Certifying the spin gap of 1,3,5-trivinylbenzene in the Hubbard model

The molecule is C₁₂H₁₂, with the SMILES C=Cc1cc(C=C)cc(C=C)c1. Its 12 carbons, numbered in that order, have one π orbital each, and the 12 bonds are 1–2–…–7, 8–9–10–11, 3–12, 5–8 and 9–12. The Hamiltonian is H = −t Σ hᵢⱼ + U Σ nᵢ↑nᵢ↓, where hᵢⱼ = Σσ (c†ᵢσ cⱼσ + h.c.) hops along a bond. Here t = 1 and U = 2, so energies are in units of t.

For 12 π electrons in this finite lattice model, E(S) is the lowest energy with total spin S. Which spin lies lowest, and by how much?

Bounds are rounded outwards (lower ones down, upper ones up). Gaps and percentages come from the rounded numbers.

The Hückel levels are ±2.288, ±1.618 (twice), ±0.874 and ±0.618 (twice), so 12 free electrons close a shell below a gap of 1.236. Atoms 1, 3, 5, 7, 9 and 11 form one sublattice, against six in the other, so Lieb's theorem gives S = 0, but not the size of the gap. The table has the first four of the seven possible spins.

S | multiplets | free electrons | E(S) ≤ (Lanczos vector)
0 | 226,512 | −15.27 | −10.244
1 | 382,239 | −14.03 | −9.411
2 | 196,625 | −12.80 | −8.496
3 | 44,044 | −11.05 | −7.455

The trial states suggest Δ = E(1) − E(0) ≈ 0.833, but a positive lower bound on Δ needs a lower bound on E(1) above −10.244. We minimize ⟨H⟩ over moments for which ⟨A†B⟩ is a positive semidefinite matrix, and verify the dual solution in interval arithmetic. The sector enters as ⟨A†Z⟩ = 0 for Z = Σnᵢ − 12 and the total Sᶻ − S and S⁺, which annihilate a multiplet's top state. Moments are averaged over particle–hole conjugation and the six permutations of the atoms that preserve H. Rung 0 draws A and B from 1, cᵢσ, nᵢ, nᵢ↑nᵢ↓, cᵢ↑cᵢ↓ and the spins Sᵢ, and each later rung adds a family, all together with adjoints, spin-rotated images and i ↔ j.

rung | added | moments | seconds | E(0) ≥ | E(1) ≥ | Δ ≥ | Δ ≤
0 | – | 76 and 132 | 0.2 | −15.269 | −14.033 | −3.789 | 5.858
1 | nᵢ↓cᵢ↑ on the 12 atoms | 96 and 176 | 0.2 | −10.653 | −10.143 | 0.101 | 1.242
2 | Sᶻᵢcⱼ↑ + S⁻ᵢcⱼ↓ on the 12 bonds | 161 and 319 | 0.5 | −10.414 | −9.730 | 0.514 | 1.003
3 | Sᶻᵢcₖ↑ + S⁻ᵢcₖ↓ on the 15 pairs i, k two bonds apart | 296 and 608 | 1.9 | −10.340 | −9.679 | 0.565 | 0.929
4 | nᵢcⱼ↑ on the 12 bonds | 433 and 903 | 5.5 | −10.332 | −9.638 | 0.606 | 0.921
5 | c†ⱼ↓cᵢ↑cᵢ↓ on the 12 bonds | 604 and 1266 | 9.4 | −10.301 | −9.600 | 0.644 | 0.890
6 | c†ᵢσ cⱼσ′ and cᵢσ cⱼσ′ on the 12 bonds | 680 and 1428 | 11 | −10.301 | −9.592 | 0.652 | 0.890

Rung 1 is the first to prove Δ > 0, and the last bracket is 29% as wide as the expected gap. For the other spins, rung 1 without the condition on S⁺ gives E(S) ≥ −9.150 for all S ≥ 2. So the ground state is a singlet, and these bounds put every other spin at least 0.652 higher. The differences of each rung's two lower bounds, 0.510, 0.684, 0.661, 0.694, 0.701 and 0.709 from rung 1 on, are only estimates. At rung 6, a rotation-invariant mixture with only ⟨S²⟩ ≥ 2 has 680 moments and gives E(1) ≥ −10.259, a loss of 0.667. Keeping Sᶻ = 1 but dropping the condition on S⁺ gives −9.593, a loss of 0.001.

Some uncertified moments at rung 6, beside the symmetry-averaged trial states', are:

moment | S = 0, optimum | S = 0, trial | S = 1, optimum | S = 1, trial
⟨Sᶻ₁⟩ | 0.000 | 0.000 | 0.132 | 0.137
⟨Sᶻ₂⟩ | 0.000 | 0.000 | 0.039 | 0.040
⟨Sᶻ₃⟩ | 0.000 | 0.000 | 0.031 | 0.028
⟨Sᶻ₄⟩ | 0.000 | 0.000 | 0.131 | 0.129
⟨h₁₂⟩ | 1.649 | 1.665 | 1.365 | 1.360
⟨h₂₃⟩ | 0.773 | 0.751 | 0.960 | 0.953
⟨h₃₄⟩ | 1.167 | 1.179 | 1.028 | 1.028
electrons per orbital at −0.874 | 1.899 | 1.900 | 1.832 | 1.805
electrons per orbital at −0.618 | 1.870 | 1.893 | 1.489 | 1.499
electrons per orbital at 0.618 | 0.130 | 0.106 | 0.511 | 0.501
electrons per orbital at 0.874 | 0.101 | 0.100 | 0.168 | 0.195

For other values of U the first rungs give these lower bounds on Δ.

U | E(0) ≤ | E(1) ≤ | difference | rung 1 | rung 2 | rung 3 | rung 4 | rung 5 | rung 6
1 | −12.515 | −11.482 | 1.033 | 0.633 | 0.850 | 0.870 | 0.903 | 0.927 | 0.931
4 | −7.012 | −6.503 | 0.509 | −0.583 | 0.015 | 0.162 | 0.191 | 0.233 | 0.240
8 | −3.973 | −3.734 | 0.239 | −0.821 | −0.238 | −0.026 | −0.011 | 0.018 | 0.020
16 | −2.064 | −1.947 | 0.117 | −0.572 | −0.178 | −0.014 | −0.009 | 0.002 | 0.003